A waveguide of width 5 with three bulges

x | 0 | 4 | 6 | 8 | 9 | 12 | 13 | 17 | 18 | 22
ceiling | 5 | 7 | 3 | 6 | 4 | 5 | 7 | 3 | 4 | 0
floor | 0 | −1 | −2 | −1 | 0 | −2 | −3 | −4 | −3 | −5

Two hard walls run straight between these heights, and level beyond them. Bound the eigenvalues λₙ of −∇² below the continuum.

Bounds are rounded outwards (lower ones down, upper ones up), and all levels with the potential V are rounded down. Gaps and percentages come from the printed numbers.

The continuum's edge is π²/25 = 0.3947842. A cross-section of width w costs at least V = π²/w², so the lowest level of −f″ + Vf is a lower bound. Trial states f(x) times the local transverse ground state instead see W = V + (π²(a² + ab + b²)/3 + (a − b)²/4)/w², where a and b are the floor's and ceiling's slopes. So every level of −f″ + Wf is an upper bound (Born–Huang).

x | w | a, b | Ww²
0 to 4 | 5 to 8 | −1/4, 1/2 | 17π²/16 + 9/64 = 10.63
4 to 6 | 8 to 5 | −1/2, −2 | 11π²/4 + 9/16 = 27.70
6 to 8 | 5 to 7 | 1/2, 3/2 | 25π²/12 + 1/4 = 20.81
8 to 9 | 7 to 4 | 1, −2 | 2π² + 9/4 = 21.99
9 to 12 | 4 to 7 | −2/3, 1/3 | 10π²/9 + 1/4 = 11.22
12 to 13 | 7 to 10 | −1, 2 | 2π² + 9/4 = 21.99
13 to 17 | 10 to 7 | −1/4, −1 | 23π²/16 + 9/64 = 14.33
17 to 18 | 7 | 1, 1 | 2π² = 19.74
18 to 22 | 7 to 5 | −1/2, −1 | 19π²/12 + 1/16 = 15.69

At the energy edge − κ², the solution that decays on the left starts with f′/f = κ. By Sturm, a level lies lower exactly if f has a node or ends with f′/f < −κ. In unit steps, integrate with each step's least V at κ = 0.46, and with its largest W at κ = 0.22. The integration carries unrounded values.

to x | w there | least V | f′/f | largest W | f′/f
1 | 23/4 | 0.299 | 0.396 | 0.425 | 0.244
2 | 13/2 | 0.234 | 0.321 | 0.321 | 0.176
3 | 29/4 | 0.188 | 0.246 | 0.252 | 0.066
4 | 8 | 0.154 | 0.174 | 0.202 | −0.080
5 | 13/2 | 0.154 | 0.123 | 0.656 | 0.217
6 | 5 | 0.234 | 0.154 | 1.108 | 0.707
7 | 6 | 0.274 | 0.211 | 0.832 | 0.700
8 | 7 | 0.201 | 0.189 | 0.578 | 0.554
9 | 4 | 0.201 | 0.175 | 1.374 | 0.939
10 | 5 | 0.395 | 0.320 | 0.701 | 0.682
11 | 6 | 0.274 | 0.312 | 0.449 | 0.471
12 | 7 | 0.201 | 0.252 | 0.312 | 0.295
13 | 10 | 0.099 | 0.131 | 0.449 | 0.307
14 | 37/4 | 0.099 | 0.039 | 0.167 | 0.088
15 | 17/2 | 0.115 | −0.030 | 0.198 | −0.063
16 | 31/4 | 0.137 | −0.079 | 0.239 | −0.187
17 | 7 | 0.164 | −0.107 | 0.292 | −0.298
18 | 7 | 0.201 | −0.099 | 0.403 | −0.343
19 | 13/2 | 0.201 | −0.090 | 0.371 | −0.482
20 | 6 | 0.234 | −0.044 | 0.436 | −0.744
21 | 11/2 | 0.274 | 0.046 | 0.519 | −1.967
22 | 5 | 0.326 | 0.175 | 0.628 | node

The first ends above −0.46 with no node, so no level is below 0.1831. The second has a node, so λ₁ ≤ 0.3464. These and finer steps give these levels, where with V only the first is a bound:

step | levels with V | with W
1 | 0.1932, 0.2589, 0.3417 | 0.3430
1/4 | 0.2084, 0.2857, 0.3602 | 0.3138, 0.38678
1/32 | 0.2131, 0.2943, 0.3658 | 0.3060, 0.3819

Cutting off a lead 1.5 widths down with a Robin wall of coefficient κ leaves a tail that costs at least its threshold minus κ². So λₙ is at least the smaller of that and the cut region's n-th level, which finite elements bound by Lehmann–Goerisch. The same functions, with tails that decay at the rate κ, give upper bounds. Binding is the edge minus the upper bound.

n | κ | lower | upper | binding/edge | gap/binding
1 | 0.3737 | 0.255030 | 0.255044 | 35.4% | 0.010%
2 | 0.1949 | 0.356733 | 0.356761 | 9.63% | 0.074%

Neumann cuts at x = 0 and 22 leave level 3 at or above 0.4075, so exactly two levels lie below the edge. Of the binding energies of the first two, in steps of 1/32, V gives 130% and 264%, and W gives 64% and 34%. The stepped V also has one spurious level.